Two electrons in an oblate quantum dot

Two electrons in a trap with frequencies 1, 1 and 1.5 have the relative Hamiltonian H = p² + ¼[x² + y² + 2.25z²] + λ/r on ℝ³, in oscillator units, with λ = 20. E₁ ≤ E₂ ≤ … are its singlet levels that are odd in z, with angular momentum 1 about that axis.

Bounds, including ρ, are rounded outwards (lower ones down, upper ones up). Gaps come from the printed numbers.

At λ = 0, the levels 1.5(i + ½) + (j + 1), with i odd and j = 1, 3, …, begin with 4.25 at (1, 1), 6.25 at (1, 3), 7.25 at (3, 1), 8.25 at (1, 5), 9.25 at (3, 3), 10.25 at (1, 7), 10.25 at (5, 1), 11.25 at (3, 5), 12.25 at (1, 9), 12.25 at (5, 3) and 13.25 at (3, 7). The tangent 20/r ≥ 30/3.61 − 10r²/3.61³ takes 0.8502 off each squared trap frequency, leaving modes 1.1831 and 0.3870. So E₁ ≥ 10.858 from 8.3102 + 1.5 × 1.1831 + 2 × 0.3870 and E₂ ≥ 11.632 from 8.3102 + 1.5 × 1.1831 + 4 × 0.3870.

Trial functions are rᵏ Y(l, m = 1) exp(−0.3r²), with θ the angle from the z axis and |l| ≤ k ≤ D. H sends rᵏ to [l(l + 1) − k(k + 1)]rᵏ⁻² + λrᵏ⁻¹ + (1.2k + 1.8)rᵏ + (−0.11 + 0.3125 cos²θ)rᵏ⁺², and between l = 2, 4 and 6, cos²θ has diagonal 3/7, 37/77, 27/55 and couplings √(8/147) and √(280/4719).

Levels rise with λ, and if Eₙ₊₁ ≥ ρ, a state with mean η < ρ and variance σ² proves Eₙ ≥ η − σ²/(ρ − η). So start from E₁₁ ≥ 13.25, and raise λ while the Ritz value of E₁₀ (D = 28) stays under that.
λ | Ritz values just below η | η − σ²/(ρ − η) | from here on
3 | 11.19, 11.29, 12.16, 13.12 | 13.1806 − (3.2×10⁻¹²)/(13.25 − 13.1806) | E₁₀ ≥ 13.18
3 | 10.25, 11.19, 11.29, 12.16 | 13.1208 − (4.9×10⁻¹²)/(13.18 − 13.1208) | E₉ ≥ 13.12
6 | 10.26, 11.20, 12.11, 12.29 | 13.0406 − (2.4×10⁻¹³)/(13.12 − 13.0406) | E₈ ≥ 13.04
8 | 10.15, 10.90, 11.82, 12.70 | 12.9279 − (5.7×10⁻¹⁴)/(13.04 − 12.9279) | E₇ ≥ 12.927
8.5 | 9.31, 10.32, 11.05, 11.97 | 12.8458 − (5.0×10⁻¹³)/(12.927 − 12.8458) | E₆ ≥ 12.845
11 | 8.56, 10.12, 11.13, 11.82 | 12.7204 − (6.0×10⁻¹⁵)/(12.845 − 12.7204) | E₅ ≥ 12.72
13.5 | 9.39, 10.91, 11.91 | 12.5645 − (2.7×10⁻¹⁴)/(12.72 − 12.5645) | E₄ ≥ 12.564
15.5 | 10.02, 11.52 | 12.51205 − (9.35×10⁻¹⁶)/(12.564 − 12.51205) | E₃ ≥ 12.512
18.5 | 10.93 | 12.4114 − (1.5×10⁻¹⁵)/(12.512 − 12.4114) | E₂ ≥ 12.411

At λ = 20, take ρ = 12.411. The same inequality, Temple's, now bounds E₁ from the unrounded η and σ². E₁'s gap is relative to its Coulomb shift 7.12.
D | functions | E₁ | σ² for E₁ | gap | time
4 | 4 | [10.17, 11.70] | 1.1 | 21% | 8 ms
6 | 9 | [11.21, 11.42] | 0.20 | 2.9% | 7 ms
8 | 16 | [11.350, 11.372] | 0.022 | 0.31% | 10 ms
12 | 36 | [11.368436, 11.368507] | 7.3×10⁻⁵ | 0.0010% | 20 ms
16 | 64 | [11.368499215, 11.368499303] | 9.2×10⁻⁸ | 1.2×10⁻⁶% | 40 ms
For E₁ alone, ρ = 11.632 would have served too. E₁'s trial state has weights 0.7275, 0.2417, 0.0287, 0.0020 in l = 2, 4, 6, 8, and under 0.0001 in each other l.